Temple and Schur bounds for Fe₅ as a sulfide-bridged cubane with a dangling site

Sites 1, 2, 3, 5 are Fe³⁺ (s = 5/2); site 4 is Fe²⁺ (s = 2). H = Σ J Sᵢ·Sⱼ over 7 bonds (model values, cm⁻¹):
J = 400 on 1–3, 2–3
J = 350 on 1–2
J = 150 on 4–5
J = 100 on 1–4, 2–4, 3–4
Bound E(S), the lowest energy of total spin S, and find the ground state's spin.

Bounds are rounded outwards (lower ones down, upper ones up), and the squared elements w and the terms of Schur's sum are rounded up. Errors and differences come from the printed numbers.

With S(…) summing spins, H is H₀ = 350 S₁·S₂ + 400 S(1,2)·S₃ + 100 S(1,2,3,5)·S₄ plus V = 50 S₄·S₅. If S(1,2), S(1,2,3) and S(1,2,3,5) have spins a, b and c, H₀ has Kambe's levels ε = −25 a(a+1) + 200 b(b+1) − 50 c(c+1) + 50 S(S+1) − 5112.5. Also 50 S₄·S₅ ≥ −50×2×(5/2 + 1) = −350.

By Weyl, a sector's nth level is at least its nth ε − 350; ρ is this bound for n = 2. Its first Kambe state has ⟨H⟩ = η ≥ E, where each bond of V adds J × projection factors × the dot product of the groups it joins. V's squared elements w to other states follow from 6j symbols, and only nonzero ones are listed. Temple gives E ≥ η − Σw/(ρ − η) if η < ρ. The Schur complement gives E ≥ L if L < ρ and Σ w/(ε − 350 − L) ≤ η − L.

S = 1, 60 multiplets: (a, b, c) = (3, 1/2, 3) at ε = −5762.5, (2, 1/2, 3) at −5612.5, (3, 1/2, 2) at −5462.5, (4, 3/2, 3) at −5362.5, …
  η = −5762.5 + 50×(5/6)×(−8) = −36575/6, between −6095.834 and −6095.833, and ρ = −5962.5.
  To (3, 1/2, 2) at −5462.5: w = 50²×7/18 < 972.3
  Temple: E ≥ −6095.834 − 972.3/133.333 ≥ −6103.13.
  Schur: L = −6099.23 works, as 972.3/286.73 ≤ 3.391 ≤ 3.396.

S = 0, 21 multiplets: (a, b, c) = (3, 1/2, 2) at ε = −5562.5, (2, 1/2, 2) at −5412.5, (4, 3/2, 2) at −5162.5, (3, 3/2, 2) at −4962.5, …
  η = −5562.5 + 50×(7/6)×(−6) = −5912.5, and ρ = −5762.5.
  Every w vanishes, so E = η.

S = 2, 90 multiplets: (a, b, c) = (3, 1/2, 3) at ε = −5562.5, (4, 3/2, 4) at −5562.5, (2, 1/2, 3) at −5412.5, (3, 3/2, 4) at −5362.5, …
  η = −5562.5 + 50×(5/6)×(−6) = −5812.5. The lowest ε is degenerate, so Weyl's E ≥ −5912.5 stands.

Diagonalization certifies −6098.6556 ≤ E(1) ≤ −6098.6555. Errors from that upper end, relative to η − E ≈ −6095.833 + 6098.6555 = 2.8225, with Schur and Ritz keeping the lowest Kambe states exactly:
  Weyl: ≥ −6112.5 (491%)
  Temple: ≥ −6103.13 (159%)
  1 to 2 states: ≥ −6099.23 (20%), ≤ −6095.833 (100%)
  3 states: ≥ −6098.6556 (<0.01%), ≤ −6098.6555 (<0.01%)
Second-order perturbation theory, −6095.833 − 972.3/300 ≈ −6099.07, is too low by 15% of η − E.

For other spins Weyl gives E(3) ≥ −5612.5 from (3, 1/2, 3), E(4) ≥ −5212.5 from (3, 1/2, 3), E(5) ≥ −4712.5 from (3, 1/2, 3), and no less for the rest. So S = 1 is lowest, by between −5912.5 + 6098.6555 = 186.1555 and −5912.5 + 6098.6556 = 186.1556 cm⁻¹.